3-state Potts model on the cubic lattice of linked octahedra, with J₁, J₂ and J₄

The infinite cubic lattice of linked octahedra consists of the integer points (x, y, z) with exactly two coordinates divisible by 3, with metric R² = x² + y² + z². Each site has one of 3 colours s, and H = Σ J δ(sᵢ, sⱼ), counting each pair once, with couplings labelled by symmetry class.

class | R² | example | pairs per site
1 | 1 | (1,0,0) to (2,0,0) | 1/2
2 | 2 | (1,0,0) to (0,1,0) | 2
4 | 5 | (2,0,0) to (0,1,0) | 4

Bound the ground-state energy per site, E₀, for (J₁, J₂, J₄) = (8, 1, −3) and (2, 1, 1).

With spatial averages P = ⟨δ(sᵢ, sⱼ)⟩, the energy per site is E = (1/2)J₁P₁ + 2J₂P₂ + 4J₄P₄. An inequality that holds in every state of a small cluster can be averaged over all the cluster's symmetry images. That makes it a linear constraint on these moments in any configuration, periodic or not. Below, a, b, c, … are the values on a cluster's sites, in order, and brackets give the classes of their pairs. Each step adds a constraint that the last optimum violates, and minimizes E again. The steps were picked from a wider search, with the final certificate known.

For (8, 1, −3), E = 4P₁ + 2P₂ − 12P₄. Term by term, E ≥ −12 at the moments (P₁, P₂, P₄) = (0, 0, 1).
On the triangle a (2,0,0), b (0,1,0), c (0,0,1) [bc in class 2; ab, ac in 4], weights −1, 1, 1 give ⟨Σ N²⟩ = 3 + 2P₂ − 4P₄ ≥ 1, or L₁ = 1 + P₂ − 2P₄ ≥ 0. Here N is the total weight of the sites of one colour, and 3 integers with a given sum have the least Σ N² when as equal as possible. It was −1 at the last optimum; now linear programming gives E ≥ −10 at (0, 1, 1).
On the triangle a (1,0,0), b (2,0,0), c (0,1,0) [ab in 1; ac in 2; bc in 4], weights 1, 1, −1 give ⟨Σ N²⟩ = 3 + 2P₁ − 2P₂ − 2P₄ ≥ 1, or L₂ = 1 + P₁ − P₂ − P₄ ≥ 0. It was −1; now E ≥ −22/3 at (0, 1/3, 2/3).
The certificate is E + 22/3 = (14/3)L₁ + (8/3)L₂ + (4/3)P₁, in which no term is negative. From above, a search of periodic cells suggests colour 1 at (0,0,−1), (1,0,0), (0,2,0), (0,0,1), (1,0,3), (0,1,3); otherwise colour 2, with periods (3,3,0), (3,0,3), (0,3,3) (12-site cell). Per cell 0 of 6, 8 of 24 and 32 of 48 pairs are alike, which matches the optimum, so E₀ = −22/3.
Relative to the ordering energy (a uniformly random configuration’s energy minus this one’s), −2 + 22/3 = 16/3, the gap went 88%, 50%, 0, and dropping one constraint reopens it to 88% (L₁) or 50% (L₂). For general couplings the multipliers are (2J₂ − 4J₄)/3 on L₁, (−4J₂ − 4J₄)/3 on L₂ and (3J₁ + 8J₂ + 8J₄)/6 on P₁. Varying J₄ alone, the proof holds for −4 ≤ J₄ ≤ −1. Below −4 the structure is beaten by colour 1 everywhere, with moments (1, 1, 1). Above −1 it is beaten by colour 1 at (0,0,−1), (2,0,0), (0,0,1), (1,0,3); colour 2 at (−1,0,0), (1,0,0), (0,2,0), (0,1,3); otherwise colour 3, with periods (3,3,0), (3,0,3), (0,3,3) (12-site cell), with moments (0, 0, 1/2).

For (2, 1, 1), E = P₁ + 2P₂ + 4P₄. With L₁ and L₂, E ≥ 0 at (0, 0, 0).
On the tetrahedron a (1,0,0), b (2,0,0), c (0,1,0), d (0,0,1) [ab in 1; ac, ad, cd in 2; bc, bd in 4], unit weights give ⟨Σ N²⟩ = 4 + 2P₁ + 6P₂ + 4P₄ ≥ 4+1+1, or L₃ = −1 + P₁ + 3P₂ + 2P₄ ≥ 0. It was −1; now E ≥ 2/3 at (0, 1/3, 0).
On a (1,0,0), b (2,0,0), c (0,1,0), d (3,1,0), e (0,2,0), f (3,2,0), g (1,3,0), k (2,3,0), with [ab] for δ(a, b), add these lines, whose means follow the arrows:
  [ab] + [ce] + [df] + [gk] → 4P₁
  [ac] + [bd] + [eg] + [fk] → 4P₂
  [ad] + [ae] + [bc] + [bf] + [cg] + [dk] + [ek] + [fg] → 8P₄
Over 3⁸ states the least sum is 2, so L₄ = −1 + 2P₁ + 2P₂ + 4P₄ ≥ 0. It was −1/3; now E ≥ 3/4 at (1/4, 1/4, 0).
On a (1,0,0), b (2,0,0), c (0,1,0), d (3,1,0), e (0,2,0), f (3,2,0), g (1,3,0), k (2,3,0), l (0,0,1), m (3,0,1), o (0,3,1), p (3,3,1), add:
  [ab] + [ce] + [df] + [gk] → 4P₁
  [al] + [bm] + [cl] + [dm] + [eo] + [fp] + [go] + [kp] → 8P₂
  2([am] + [bl] + [co] + [dp] + [el] + [fm] + [gp] + [ko]) + [ad] + [ae] + [bc] + [bf] + [cg] + [dk] + [ek] + [fg] → 24P₄
  [lm] + [lo] + [mp] + [op] − ([ag] + [bk] + [cd] + [ef]) → 0, in a further class 6, with R² = 9
Over 3¹² states the least sum is 4, so L₅ = −1 + P₁ + 2P₂ + 6P₄ ≥ 0. It was −1/4; now E ≥ 7/8 at (1/8, 1/4, 1/16).
On the sites of L₅, add:
  3([ab] + [ce] + [df] + [gk]) → 12P₁
  3([al] + [bm] + [cl] + [dm] + [eo] + [fp] + [go] + [kp]) + 2([ac] + [bd] + [eg] + [fk]) → 32P₂
  2([ad] + [ae] + [am] + [bc] + [bf] + [bl] + [cg] + [co] + [dk] + [dp] + [ek] + [el] + [fg] + [fm] + [gp] + [ko]) → 32P₄
  [lm] + [lo] + [mp] + [op] − ([ag] + [bk] + [cd] + [ef]) → 0, in class 6
Over 3¹² states the least sum is 12, so L₆ = −3 + 3P₁ + 8P₂ + 8P₄ ≥ 0. It was −1/8; now E ≥ 8/9 at (1/9, 5/18, 1/18).
The certificate is E − 8/9 = (1/9)L₄ + (4/9)L₅ + (1/9)L₆. Take colour 1 at (0,0,1), (0,0,2); colour 2 at (1,0,0), (2,0,0); otherwise colour 3, with periods (3,0,0), (0,3,0), (0,0,3) (6-site cell). Per cell 3 of 3, 0 of 12 and 0 of 24 pairs are alike, and the moments are (1, 0, 0), so 8/9 ≤ E₀ ≤ 1. The gap, (1/9)·1 = 1/9, comes from L₄ = 1. The search did not close it.
Relative to the ordering energy, 7/3 − 1 = 4/3, the gap went 75%, 25%, 19%, 9.4%, 8.3%, and dropping one constraint widens it to 9.4% (L₄), 15% (L₅) or 9.4% (L₆).

The searches whose results were kept took 0.9 s.